Three Coulomb attractions of strengths 2, 1 and 6 between masses 1, 6 and 12

In the 3D continuum (ħ = 1), three particles with masses 1, 6 and 12 have
H = p₁²/2 + p₂²/12 + p₃²/24 − 2/r₁₂ − 1/r₁₃ − 6/r₂₃.
E is the bottom of the spectrum at zero total momentum.

Final and intermediate bounds are rounded outwards (lower ones down, upper ones up), with their coefficients rounded in the safe direction and the minima after the result to the nearest. Gaps come from the printed bounds.

1. Pairs. If the momentum k is conjugate to a separation r, then ak² − g/r is a hydrogen atom, so at least −g²/(4a). A sum of such terms is at least the sum of their minima. If each particle splits its kinetic energy equally among its pairs, they get a = 7/24, 13/48, 1/16, and E ≥ −(4/(7/24) + 1/(13/48) + 36/(1/16))/4 = −13500/91 ≥ −148.36.

2. Pairs at zero total momentum. Each of these momenta is conjugate to its pair's separation, and is squared using p₁ + p₂ + p₃ = 0:
k₁₂ = p₁, k₁₂² = p₁²
k₁₃ = 1.01p₁ + p₃/100, k₁₃² = 1.01p₁² + 0.0101p₂² − p₃²/100
k₂₃ = 0.65p₂ − 0.35p₃, k₂₃² = −0.2275p₁² + 0.65p₂² + 0.35p₃²
The kinetic energy is at least 0.32k₁₂² + 0.206k₁₃² + 0.124k₂₃², term by term:
p₁²: 0.32 + 1.01·0.206 − 0.2275·0.124 ≤ 1/2
p₂²: 0.0101·0.206 + 0.65·0.124 ≤ 1/12
p₃²: −0.01·0.206 + 0.35·0.124 ≤ 1/24
So E ≥ −(4/0.32 + 1/0.206 + 36/0.124)/4 ≥ −76.92.

3. Local energy. The positive ψ = exp(−12r₁₂/7 − 12r₁₃/13 − 24r₂₃) cancels every 1/r, and by Barta's inequality E is at least the least value of
Hψ/ψ = −12/7 − 6/13 − 72 − (144/91)·cos θ₁ − (48/7)·cos θ₂ − (24/13)·cos θ₃,
where θᵢ is the triangle's angle at i. With unit vectors eᵢ along the opposite sides, taken round the triangle, Σ wᵢ cos θᵢ = w₁w₂w₃(Σ 1/wᵢ² − |Σ eᵢ/wᵢ|²)/2. Dropping the square leaves ((48/7)·(24/13)/(144/91) + (48/7)·(144/91)/(24/13) + (24/13)·(144/91)/(48/7))/2 = 59224/8281. So E ≥ −81.33.

4. A trial state. Any state's mean energy bounds E from above. Put r₁₂ = x + y, r₁₃ = x + z, r₂₃ = y + z, with volume r₁₂r₁₃r₂₃ dx dy dz. For the weight exp(−αx − βy − γz), let Π = αβγ. In units of 1/Π³, the overlap (the integral of 1) is 2(α + β + γ)(αβ + αγ + βγ) − 4Π, and the integral of 1/r₁₂ is 2α²β² + (α + β + γ)Π. By parts, ψ = e^(−F) has ⟨p²⟩ = ⟨∇²F⟩/2. Take ψ = exp(−r₁₂/2 − r₁₃/2 − 8r₂₃).
ψ² has (α, β, γ) = (2, 17, 17), Π = 578 and overlap 2·36·357 − 4·578 = 23392. 1/r₁₂ gives 2·34² + 20808 = 23120, 1/r₁₃ gives 2·34² + 20808 = 23120 and 1/r₂₃ gives 2·289² + 20808 = 187850.
Then p₁² gives (1/2)·23120 + (1/2)·23120 = 23120, p₂² gives (1/2)·23120 + 8·187850 = 1514360 and p₃² gives (1/2)·23120 + 8·187850 = 1514360. The kinetic energy is (1/2)·23120 + (1/12)·1514360 + (1/24)·1514360 = 200855 and the net attraction is 2·23120 + 23120 + 6·187850 = 1196460.
Multiplying the exponents by λ gives ⟨H⟩ ≤ 8.5865λ² − 51.148λ. At λ ≈ 2.978, E ≤ −51.148²/(4·8.5865) ≤ −76.16.

Result: −76.92 ≤ E ≤ −76.16. Relative to the trial state's total binding, 76.16, the gaps are 94.8% (equal shares), 1.00% (tuned shares) and 6.8% (local energy). A large basis gives −76.21 (uncertified), 0.71 above the lower bound and 0.05 below the upper.

In the trial state at λ = 2.978, ⟨p₁²⟩ ≈ 8.7654, ⟨p₂²⟩ ≈ 574.13 and ⟨p₃²⟩ ≈ 574.13. The pair terms of step 2 then average:
12: 0.32·8.7654 − 2·2.9434 ≈ −3.08, against the minimum −3.12
13: 0.206·8.9105 − 2.9434 ≈ −1.11, against the minimum −1.21
23: 0.124·572.14 − 6·23.915 ≈ −72.54, against the minimum −72.58

Second case. Three particles with masses 1, 6 and 12 have
H = p₁²/2 + p₂²/12 + p₃²/24 − 2/r₁₂ − 2/r₁₃ − 3/r₂₃.

1. Pairs. If each particle splits its kinetic energy equally among its pairs, they get a = 7/24, 13/48, 1/16, and E ≥ −(4/(7/24) + 4/(13/48) + 9/(1/16))/4 = −3924/91 ≥ −43.13.

2. Pairs at zero total momentum.
k₁₂ = 0.95p₁ − p₂/20, k₁₂² = 0.95p₁² + p₂²/20 − 0.0475p₃²
k₁₃ = 0.97p₁ − 0.03p₃, k₁₃² = 0.97p₁² − 0.0291p₂² + 0.03p₃²
k₂₃ = 5p₂/8 − 3p₃/8, k₂₃² = −15p₁²/64 + 5p₂²/8 + 3p₃²/8
The kinetic energy is at least 0.276k₁₂² + 0.275k₁₃² + 0.124k₂₃², term by term:
p₁²: 0.95·0.276 + 0.97·0.275 − (15/64)·0.124 ≤ 1/2
p₂²: 0.05·0.276 − 0.0291·0.275 + (5/8)·0.124 ≤ 1/12
p₃²: −0.0475·0.276 + 0.03·0.275 + (3/8)·0.124 ≤ 1/24
So E ≥ −(4/0.276 + 4/0.275 + 9/0.124)/4 ≥ −25.41.

3. Local energy. The positive ψ = exp(−12r₁₂/7 − 24r₁₃/13 − 12r₂₃) cancels every 1/r, and by Barta's inequality E is at least the least value of
Hψ/ψ = −12/7 − 24/13 − 18 − (288/91)·cos θ₁ − (24/7)·cos θ₂ − (24/13)·cos θ₃,
where θᵢ is the triangle's angle at i. Dropping the square leaves ((24/7)·(288/91)/(24/13) + (24/7)·(24/13)/(288/91) + (288/91)·(24/13)/(24/7))/2 = 39673/8281. So E ≥ −26.36.

4. A trial state. Take ψ = exp(−r₁₂/2 − r₁₃ − 5r₂₃).
ψ² has (α, β, γ) = (3, 11, 12), Π = 396 and overlap 2·26·201 − 4·396 = 8868. 1/r₁₂ gives 2·33² + 10296 = 12474, 1/r₁₃ gives 2·36² + 10296 = 12888 and 1/r₂₃ gives 2·132² + 10296 = 45144.
Then p₁² gives (1/2)·12474 + 12888 = 19125, p₂² gives (1/2)·12474 + 5·45144 = 231957 and p₃² gives 12888 + 5·45144 = 238608. The kinetic energy is (1/2)·19125 + (1/12)·231957 + (1/24)·238608 = 155337/4 and the net attraction is 2·12474 + 2·12888 + 3·45144 = 186156.
Multiplying the exponents by λ gives ⟨H⟩ ≤ 4.3792λ² − 20.991λ. At λ ≈ 2.397, E ≤ −20.991²/(4·4.3792) ≤ −25.15.

Result: −25.41 ≤ E ≤ −25.15. Relative to the trial state's total binding, 25.15, the gaps are 71.5% (equal shares), 1.0% (tuned shares) and 4.8% (local energy). A large basis gives −25.18 (uncertified).

In the trial state at λ = 2.397, ⟨p₁²⟩ ≈ 12.391, ⟨p₂²⟩ ≈ 150.29 and ⟨p₃²⟩ ≈ 154.59. The pair terms of step 2 then average:
12: 0.276·11.943 − 2·3.3717 ≈ −3.45, against the minimum −3.62
13: 0.275·12.284 − 2·3.4836 ≈ −3.59, against the minimum −3.64
23: 0.124·149.00 − 3·12.202 ≈ −18.13, against the minimum −18.15

Third case. Three particles with masses 1, 6 and 12 have
H = p₁²/2 + p₂²/12 + p₃²/24 − 2/r₁₂ − 6/r₁₃ − 1/r₂₃.

1. Pairs. If each particle splits its kinetic energy equally among its pairs, they get a = 7/24, 13/48, 1/16, and E ≥ −(4/(7/24) + 36/(13/48) + 1/(1/16))/4 = −3700/91 ≥ −40.66.

2. Pairs at zero total momentum.
k₁₂ = 0.55p₁ − 0.45p₂, k₁₂² = 0.55p₁² + 0.45p₂² − 0.2475p₃²
k₁₃ = 5p₁/6 − p₃/6, k₁₃² = 5p₁²/6 − 5p₂²/36 + p₃²/6
k₂₃ = 0.8p₂ − p₃/5, k₂₃² = −0.16p₁² + 0.8p₂² + p₃²/5
The kinetic energy is at least 0.208k₁₂² + 0.475k₁₃² + 0.0696k₂₃², term by term:
p₁²: 0.55·0.208 + (5/6)·0.475 − 0.16·0.0696 ≤ 1/2
p₂²: 0.45·0.208 − (5/36)·0.475 + 0.8·0.0696 ≤ 1/12
p₃²: −0.2475·0.208 + (1/6)·0.475 + 0.2·0.0696 ≤ 1/24
So E ≥ −(4/0.208 + 36/0.475 + 1/0.0696)/4 ≥ −27.35.

3. Local energy. The positive ψ = exp(−12r₁₂/7 − 72r₁₃/13 − 4r₂₃) cancels every 1/r, and by Barta's inequality E is at least the least value of
Hψ/ψ = −12/7 − 216/13 − 2 − (864/91)·cos θ₁ − (8/7)·cos θ₂ − (24/13)·cos θ₃,
where θᵢ is the triangle's angle at i. With unit vectors eᵢ along the opposite sides, taken round the triangle, Σ wᵢ cos θᵢ = w₁w₂w₃(Σ 1/wᵢ² − |Σ eᵢ/wᵢ|²)/2. Here that vector's length is at least 7/8 − 91/864 − 13/24 ≥ 0, so the cosine terms are largest on a line with particle 2 in the middle, where they give 864/91 + 24/13 − 8/7 = 928/91. So E ≥ −30.53.

4. A trial state. Take ψ = exp(−r₁₂ − 7r₁₃/2 − 4r₂₃).
ψ² has (α, β, γ) = (9, 10, 15), Π = 1350 and overlap 2·34·375 − 4·1350 = 20100. 1/r₁₂ gives 2·90² + 45900 = 62100, 1/r₁₃ gives 2·135² + 45900 = 82350 and 1/r₂₃ gives 2·150² + 45900 = 90900.
Then p₁² gives 62100 + (7/2)·82350 = 350325, p₂² gives 62100 + 4·90900 = 425700 and p₃² gives (7/2)·82350 + 4·90900 = 651825. The kinetic energy is (1/2)·350325 + (1/12)·425700 + (1/24)·651825 = 1902375/8 and the net attraction is 2·62100 + 6·82350 + 90900 = 709200.
Multiplying the exponents by λ gives ⟨H⟩ ≤ 11.831λ² − 35.283λ. At λ ≈ 1.491, E ≤ −35.283²/(4·11.831) ≤ −26.30.

Result: −27.35 ≤ E ≤ −26.30. Relative to the trial state's total binding, 26.30, the gaps are 54.6% (equal shares), 4.0% (tuned shares) and 16.1% (local energy). A large basis gives −26.41 (uncertified).

Since ⟨k²⟩ ≥ ⟨1/r⟩², step 2 also shows that the true ground state has Σ a(⟨1/r⟩ − g/(2a))² ≤ 27.35 − 26.30 = 1.05. Hence
⟨1/r₁₂⟩ lies within √(1.05/0.208) of 2/(2·0.208), so between 2.56 and 7.06; the trial state has 4.61.
⟨1/r₁₃⟩ lies within √(1.05/0.475) of 6/(2·0.475), so between 4.82 and 7.81; the trial state has 6.11.
⟨1/r₂₃⟩ lies within √(1.05/0.0696) of 1/(2·0.0696), so between 3.29 and 11.07; the trial state has 6.74.